Ground state of 5 logarithmic charges on the half-line x > −2 beside 2 fixed charges

5 classical unit charges move on the half-line x > −2, with the pair energy −ln|x − x′|. Each also has the energy U(x) = x − 3 ln|x + 2| − (1/2) ln|x|, from a uniform field, a charge 3 fixed at −2 and a charge 1/2 fixed at 0. Find the lowest energy E₀, and how many charges lie on each side of 0.

Bounds, including the cost of any other n, are rounded outwards (lower ones down, upper ones up). Gaps come from the printed bounds.

With the order fixed, and the number n of charges left of 0, every term is convex, so the energy lies above its tangent plane and a stationary point is that sector's minimum. Following Stieltjes, let y = Π(x − x_i). The force on x_i from the other mobile charges is y″/(2y′), and must equal U′ = 1 − 3/(x + 2) − (1/2)/x. So (x² + 2x)y″ + (−2x² + 3x + 2)y′ vanishes at all 5 zeros of y, and is a multiple of y. The leading power fixes the factor as −10x + λ, with λ still free.

Moving −10xy to the left leaves a tridiagonal eigenvalue problem for λ:
1 ↦ 10x
x ↦ 8x² + 3x + 2
x² ↦ 6x³ + 8x² + 8x
x³ ↦ 4x⁴ + 15x³ + 18x²
x⁴ ↦ 2x⁵ + 24x⁴ + 32x³
x⁵ ↦ 35x⁵ + 50x⁴
The leading minors of λ minus this matrix, by the three-term recursion, are
λ
λ² − 3λ − 20
λ³ − 11λ² − 60λ + 160
λ⁴ − 26λ³ − 3λ² + 1384λ − 240
λ⁵ − 50λ⁴ + 493λ³ + 2864λ² − 25776λ − 14720
λ⁶ − 85λ⁵ + 2143λ⁴ − 11791λ³ − 125716λ² + 749040λ + 539200

The last has 6 real roots. Each gives a y with a different n, as isolating its zeros in interval arithmetic shows, so every sector is covered. Σx and E use the unrounded zeros.
λ | Σx | zeros | n | E, at least
−7.039 | 21.019 | 0.424, 1.674, 3.48, 5.947, 9.494 | 0 | −19.9747
−0.653 | 17.827 | −0.85, 1.141, 2.996, 5.489, 9.051 | 1 | −20.901284
6.179 | 14.411 | −1.1, −0.342, 2.375, 4.941, 8.537 | 2 | −19.8302
15.887 | 9.556 | −1.292, −0.691, −0.164, 3.993, 7.71 | 3 | −16.2896
28.086 | 3.457 | −1.434, −0.945, −0.457, −0.097, 6.391 | 4 | −9.6213
42.54 | −3.77 | −1.539, −1.135, −0.708, −0.323, −0.066 | 5 | 0.7641
Each sector attains its E, so −20.901284 ≤ E₀ ≤ −20.901283, with n = 1. Any other n costs at least 0.92 more. For n = 1, y ≈ x⁵ − 17.83x⁴ + 97.37x³ − 159.0x² − 47.15x + 144.4.

Cluster bounds, for comparison. Averaging over all subsets of m charges, E is 20/(m(m − 1)) times the mean energy of a subset in the weaker field tU, with t = (m − 1)/4. The same equation gives a subset's minimum. The last column is the gap per pair, relative to the unit coupling.
m | t | best positions | minimum | factor | lower bound | gap
2 | 1/4 | −0.69, 6.396 | −2.51553 | 10 | −25.156 | 43%
3 | 1/2 | −0.776, 2.711, 7.775 | −6.90868 | 10/3 | −23.029 | 21%
4 | 3/4 | −0.823, 1.632, 4.393, 8.541 | −13.06275 | 5/3 | −21.772 | 8.7%